Second-order bounds on the dipole moment μ_z of cis-nitrous acid

cis-Nitrous acid, HONO, is a chain H–O–N–O′ with dihedral angle τ (0° is cis), with z pointing from O to N and H in the yz plane on the +y side. It has O–H = 0.99 Å, O–N = 1.37 Å, O′–N = 1.18 Å, ∠HON = 106°, ∠O′NO = 114° and τ = 0°. Ĥ is the Coulomb Hamiltonian of 14 electrons (10 more are frozen) in 10 orbitals: 6a′² 7a′² 8a′² 1a″² 9a′² 2a″² 10a′² of Hartree–Fock (RHF) in cc-pVDZ, and the lowest 3 of the 4 virtual combinations closest to the STO-3G space. Its rounded integrals define a finite-basis problem, not the continuum one. Energies are in Eh, with totals counted from E(RHF) = −204.660 Eh. The Fock levels are 6a′ −0.963 (36% on N), 7a′ −0.774 (51% on O′), 8a′ −0.743 (36% on O′), 1a″ −0.690 (38% on N), 9a′ −0.604 (51% on O), 2a″ −0.526 (63% on O), 10a′ −0.466 (52% on O′), 3a″ 0.151 (58% on N), 11a′ 0.451 (39% on N) and 12a′ 0.497 (42% on H). Percentages are uncertified weights of orbitals on atoms and, below, of vectors in excitations i → a of the RHF determinant (only the largest are listed).

ψ is the lowest of 2528 ¹A′ states (in Cs), and A is the dipole moment μ_z, Σqz over all charges q, about the centre of nuclear charge (in D). Operators are projected on these states. Enclose ⟨A⟩ in ψ with a width quadratic in the error of the trial states φ: the normalized Møller–Plesset wavefunctions through a given order. A sharp floor under the second level may be used. Bounds are rounded outwards. Widths are taken from the printed bounds; other table entries, intermediate steps and diagnostics use unrounded values.

As exceptions, shares of the width and ratios quoted in the text come from the printed numbers. The bound s on the sine of φ's angle to ψ is rounded up.

The one-electron matrix of A has the rounded eigenvalues −5, −4.03, −3.38, −2.74, −1.78, 0.24, 4.61, 4.8, 5.46, 6.12, and the frozen electrons add −0.86. Filling the unrounded ones from either end with 7 pairs gives A₋ = −25 ≤ A ≤ A₊ = 32.6. The second ¹A′ level (65% 2a″ → 3a″), rounded down, is β = 0.204. A verified Cholesky factorization of Ĥ − β plus a rank-one term proves that only ψ lies below it (this step needs the whole matrix, and is not timed below). Let E and a be the means in φ, r = (Ĥ − E)φ, σ = ‖r‖ and f = (A − a)φ. By Temple and Eckart, the sine of φ's angle to ψ is at most s = σ/√(σ² + (β − E)²).

For x ⊥ φ, subtracting [Ĥ, |x⟩⟨φ| − |φ⟩⟨x|] from A leaves ⟨A⟩ unchanged since ψ is an eigenstate (the hypervirial theorem). In φ, the mean becomes a′ = a − 2⟨r, x⟩ and the spread ρ = ‖f − Kx‖, where K is Ĥ − E projected off φ. Splitting ψ along and across φ then puts ⟨A⟩ between a′ ∓ 2sρ + s²(A∓ − a′ ∓ 2σ‖x‖), and solving Kx ≈ f removes the term linear in s.

Order 6 has E = −0.1043 and σ = 0.01287, so s = 0.01287/√(0.01287² + 0.3083²) ≈ 0.0418. It has a = −1.006, ‖f‖ = 4.741 and ⟨r, f⟩ = −0.000305. On f, K has mean 0.69903 and root mean square 0.73671, so the best multiple is x = (0.69903/0.73671²) f = 1.29 f, with ρ = 4.741×√(1 − (0.69903/0.73671)²) ≈ 1.50. With x minimizing ρ among m vectors f, Kf, …:
m | ms | ρ | ‖x‖ | a′ | 2sρ | lower | upper
0 | – | 4.74 | 0 | −1.006 | 0.396 | −1.45 | −0.55
1 | 34 | 1.50 | 6.11 | −1.005 | 0.125 | −1.18 | −0.82
2 | 87 | 1.24 | 6.44 | −1.004 | 0.104 | −1.15 | −0.84
4 | 150 | 0.572 | 7.35 | −1.007 | 0.0477 | −1.10 | −0.90
8 | 240 | 0.151 | 7.86 | −1.010 | 0.0126 | −1.07 | −0.93
16 | 360 | 0.00364 | 7.96 | −1.011 | 0.000304 | −1.06 | −0.95
32 | 560 | 3.40×10⁻⁶ | 7.96 | −1.011 | 2.83×10⁻⁷ | −1.06 | −0.95

At m = 16 the bounds are −1.011 − 0.000304 − 0.00174×(23.99 + 0.21) and −1.011 + 0.000304 + 0.00174×(33.61 + 0.21). The two terms in ρ are then 0.55% of the width, against 88% at m = 0. The last x is 47% 2a″ → 3a″, 26% 10a′ → 11a′ and 5.1% 9a′ → 12a′, and its largest contributions to a′ − a are −0.0045 (1a″ 2a″ → 3a″²), −0.0030 (2a″ 10a′ → 3a″ 11a′) and 0.0013 (8a′ → 11a′).

Diagonalization gives −1.011, from which these errors are counted. Each row uses the first m within 15% of its best width, and the last column divides its width by 0.0898, the distance from RHF's −1.1012 to the uncertified true −1.0114 (A₋ or A₊ marks a bound no better than that):
φ | dimension | σ | s | error of a | of the last a′ | width at m = 0 | m used | lower | upper | relative width
RHF | 1 | 0.386 | 0.885 | −0.090 | −0.036 | 58 | 0 | A₋ | A₊ | 640
order 1 | 136 | 0.156 | 0.471 | −0.090 | 0.0061 | 22 | 4 | −8 | 8 | 180
order 2 | 1528 | 0.0788 | 0.251 | −0.065 | 0.0026 | 8.5 | 8 | −2.7 | 1.3 | 45
order 3 | 2528 | 0.0452 | 0.146 | −0.012 | 0.00079 | 4.1 | 8 | −1.6 | −0.2 | 16
order 4 | 2528 | 0.0278 | 0.0898 | −0.0016 | 0.00012 | 2.3 | 8 | −1.24 | −0.70 | 6.0
order 6 | 2528 | 0.0129 | 0.0418 | 0.0056 | −2.0×10⁻⁵ | 0.90 | 16 | −1.06 | −0.95 | 1.2
order 8 | 2528 | 0.00807 | 0.0262 | 0.0029 | −2.1×10⁻⁵ | 0.55 | 16 | −1.029 | −0.988 | 0.46

For RHF the commutator gains less than 15%. From order 1 to order 8, s falls 18-fold, the plain width 40-fold and the corrected one 390-fold. The RHF value, −1.1012, is first excluded by order 6, and order 8 proves that correlation in this space raises ⟨A⟩ by 0.072 to 0.114 D. ⟨A⟩ is negative, as order 3 is the first to prove. Of the uncertified shift, 0.0898, changes of occupation (chiefly 1a″ −0.043, 2a″ −0.048, 3a″ +0.100, 11a′ +0.038 and 12a′ +0.030) supply −0.0071. The other 0.0969 is off-diagonal, A_pq times the density matrix, with its largest terms from 10a′–11a′ (2×2.31×0.0620 ≈ 0.29), 2a″–3a″ (2×1.98×(−0.0513) ≈ −0.20) and 1a″–2a″ (2×3.70×0.0250 ≈ 0.19).

Changing O′–N from 1.18 Å, with new orbitals, order 8 gives:
O′–N | RHF | range | s | m | ρ | a′ | lower | upper
1.00 Å | 0.005 | [−24.6, 31.5] | 0.0079 | 16 | 0.0018 | 0.0460 | 0.0444 | 0.0480
1.40 Å | −2.039 | [−33.9, 24.4] | 0.52 | 4 | 0.82 | −2 | −12 | 7
1.60 Å | −2.619 | [−38.6, 21.9] | 0.98 | 0 | 5.2 | −2 | A₋ | A₊
1.90 Å | −2.419 | [−40.1, 23.8] | 0.75 | 1 | 2.4 | −3 | −28 | 16

So ⟨A⟩ has opposite signs at 1.00 Å and 1.18 Å.